The quantum defect of the 1s nd series around a charge 6 with an inner particle of mass 9 and charge −1

In atomic units and in the continuum, with a fixed centre, H = p₁²/18 + p₂²/2 − 6/r₁ − 6/r₂ + 1/r₁₂. Write its levels with L = 2 and even parity as −162 + εₙ, for n = 3, 4, …, and bound εₙ.

Final and intermediate bounds are rounded outwards (lower ones down, upper ones up), with their coefficients rounded in the safe direction. Gaps come from the printed bounds.

1. Projection. Let P put particle 1 in e^(−54r), at −162. States orthogonal to P lie above −81/2 − 18 = −117/2 even without repulsion. As ⟨r₁²⟩ = 1/972 ≤ 0.0321², Pr₁₂P ≤ √(r² + 0.0321²)P, with r = r₂. By Cauchy–Schwarz 1/r₁₂ ≥ P(Pr₁₂P)⁻¹P, so the εₙ lie above the d levels of V = −6/r + 1/√(r² + 0.0321²).

2. Tangents. With y = r/0.0321, the repulsion is 0.0321f(y)/r², where f = y²/√(1 + y²). Its slope y(y² + 2)/(1 + y²)^(3/2) rises until y = √2 and then stays above 1, so f lies above its tangents of slope at most 1, whose coefficients are rounded down here. Each gives a Coulomb potential with a 1/r² term, which is solved by lowering ℓ and n by some δ. The rows include the best of six tangents tried.
At y = 8/15, the line 0.836y − 0.196 gives V ≥ −5.164/r − 0.00630/r², δ = 2.5 − √(2.5² − 0.0126) ≤ 0.00253 and ε₃ ≥ −5.164²/(2·2.99747²) ≥ −1.48400.
At y = 3/4, the line 0.984y − 0.288 gives V ≥ −5.016/r − 0.00925/r², δ = 2.5 − √(2.5² − 0.0185) ≤ 0.00371 and ε₃ ≥ −5.016²/(2·2.99629²) ≥ −1.40126.
At y² = (√5 − 1)/2, the line y − 0.301 gives V ≥ −5/r − 0.00967/r², δ = 2.5 − √(2.5² − 0.01934) ≤ 0.00388 and ε₃ ≥ −5²/(2·2.99612²) ≥ −1.39249.

3. Trial states. The cloud of e^(−54r) has the potential 1/r − (54 + 1/r)e^(−108r) < 1/r. So outer orbitals of charge 5 give εₙ ≤ −25/(2n²), by min–max. In particular ε₃ ≤ −25/18 ≤ −1.38888.

Result: −1.39249 ≤ ε₃ ≤ −1.38888. Relative to the fully screened binding energy, 25/18, the gaps are 6.8% (slope 0.836), 0.89% (slope 0.984) and 0.26% (slope 1). Higher up, with the best of these lines each time:
−0.7828 ≤ −5²/(2·3.99612²) ≤ ε₄ ≤ −25/32 ≤ −0.7812
−0.50078 ≤ −5²/(2·4.99612²) ≤ ε₅ ≤ −1/2 = −0.5
−0.25539 ≤ −5²/(2·6.99612²) ≤ ε₇ ≤ −25/98 ≤ −0.25510
−0.031263 ≤ −5²/(2·19.99612²) ≤ ε₂₀ ≤ −1/32 = −0.03125
Every member's quantum defect lies between 0 and 0.00388.

Second case. With a fixed centre, H = p₁²/18 + p₂²/2 − 8/r₁ − 8/r₂ + 1/r₁₂. Write its levels with L = 2 and even parity as −288 + εₙ, for n = 3, 4, …, and bound εₙ.

1. Projection. Let P put particle 1 in e^(−72r), at −288. States orthogonal to P lie above −72 − 32 = −104 even without repulsion. As ⟨r₁²⟩ = 1/1728 ≤ 0.0241², Pr₁₂P ≤ √(r² + 0.0241²)P, with r = r₂. By Cauchy–Schwarz 1/r₁₂ ≥ P(Pr₁₂P)⁻¹P, so the εₙ lie above the d levels of V = −8/r + 1/√(r² + 0.0241²).

2. Tangents. With y = r/0.0241, the repulsion is 0.0241f(y)/r², where f = y²/√(1 + y²).
At y = 8/15, the line 0.836y − 0.196 gives V ≥ −7.164/r − 0.00473/r², δ = 2.5 − √(2.5² − 0.00946) ≤ 0.00190 and ε₃ ≥ −7.164²/(2·2.9981²) ≥ −2.85489.
At y = 3/4, the line 0.984y − 0.288 gives V ≥ −7.016/r − 0.00695/r², δ = 2.5 − √(2.5² − 0.0139) ≤ 0.00279 and ε₃ ≥ −7.016²/(2·2.99721²) ≥ −2.73978.
At y² = (√5 − 1)/2, the line y − 0.301 gives V ≥ −7/r − 0.00726/r², δ = 2.5 − √(2.5² − 0.01452) ≤ 0.00291 and ε₃ ≥ −7²/(2·2.99709²) ≥ −2.72752.

3. Trial states. The cloud of e^(−72r) has the potential 1/r − (72 + 1/r)e^(−144r) < 1/r. So outer orbitals of charge 7 give εₙ ≤ −49/(2n²), by min–max. In particular ε₃ ≤ −49/18 ≤ −2.72222.

Result: −2.72752 ≤ ε₃ ≤ −2.72222. Relative to the fully screened binding energy, 49/18, the gaps are 4.9% (slope 0.836), 0.65% (slope 0.984) and 0.19% (slope 1). Higher up, with the best of these lines each time:
−1.5335 ≤ −7²/(2·3.99709²) ≤ ε₄ ≤ −49/32 ≤ −1.5312
−0.9812 ≤ −7²/(2·4.99709²) ≤ ε₅ ≤ −49/50 = −0.98
−0.50042 ≤ −7²/(2·6.99709²) ≤ ε₇ ≤ −1/2 = −0.5
−0.061268 ≤ −7²/(2·19.99709²) ≤ ε₂₀ ≤ −49/800 = −0.06125
Every member's quantum defect lies between 0 and 0.00291.

Third case. With a fixed centre, H = p₁²/18 + p₂²/2 − 12/r₁ − 12/r₂ + 1/r₁₂. Write its levels with L = 2 and even parity as −648 + εₙ, for n = 3, 4, …, and bound εₙ.

1. Projection. Let P put particle 1 in e^(−108r), at −648. States orthogonal to P lie above −162 − 72 = −234 even without repulsion. As ⟨r₁²⟩ = 1/3888 ≤ 0.0161², Pr₁₂P ≤ √(r² + 0.0161²)P, with r = r₂. By Cauchy–Schwarz 1/r₁₂ ≥ P(Pr₁₂P)⁻¹P, so the εₙ lie above the d levels of V = −12/r + 1/√(r² + 0.0161²).

2. Tangents. With y = r/0.0161, the repulsion is 0.0161f(y)/r², where f = y²/√(1 + y²).
At y = 8/15, the line 0.836y − 0.196 gives V ≥ −11.164/r − 0.00316/r², δ = 2.5 − √(2.5² − 0.00632) ≤ 0.00127 and ε₃ ≥ −11.164²/(2·2.99873²) ≥ −6.93003.
At y = 3/4, the line 0.984y − 0.288 gives V ≥ −11.016/r − 0.00464/r², δ = 2.5 − √(2.5² − 0.00928) ≤ 0.00186 and ε₃ ≥ −11.016²/(2·2.99814²) ≥ −6.75016.
At y² = (√5 − 1)/2, the line y − 0.301 gives V ≥ −11/r − 0.00485/r², δ = 2.5 − √(2.5² − 0.0097) ≤ 0.00195 and ε₃ ≥ −11²/(2·2.99805²) ≥ −6.73097.

3. Trial states. The cloud of e^(−108r) has the potential 1/r − (108 + 1/r)e^(−216r) < 1/r. So outer orbitals of charge 11 give εₙ ≤ −121/(2n²), by min–max. In particular ε₃ ≤ −121/18 ≤ −6.72222.

Result: −6.73097 ≤ ε₃ ≤ −6.72222. Relative to the fully screened binding energy, 121/18, the gaps are 3.1% (slope 0.836), 0.42% (slope 0.984) and 0.13% (slope 1). Higher up, with the best of these lines each time:
−3.7850 ≤ −11²/(2·3.99805²) ≤ ε₄ ≤ −121/32 ≤ −3.7812
−2.4219 ≤ −11²/(2·4.99805²) ≤ ε₅ ≤ −121/50 = −2.42
−1.23539 ≤ −11²/(2·6.99805²) ≤ ε₇ ≤ −121/98 ≤ −1.23469
−0.151280 ≤ −11²/(2·19.99805²) ≤ ε₂₀ ≤ −121/800 = −0.15125
Every member's quantum defect lies between 0 and 0.00195.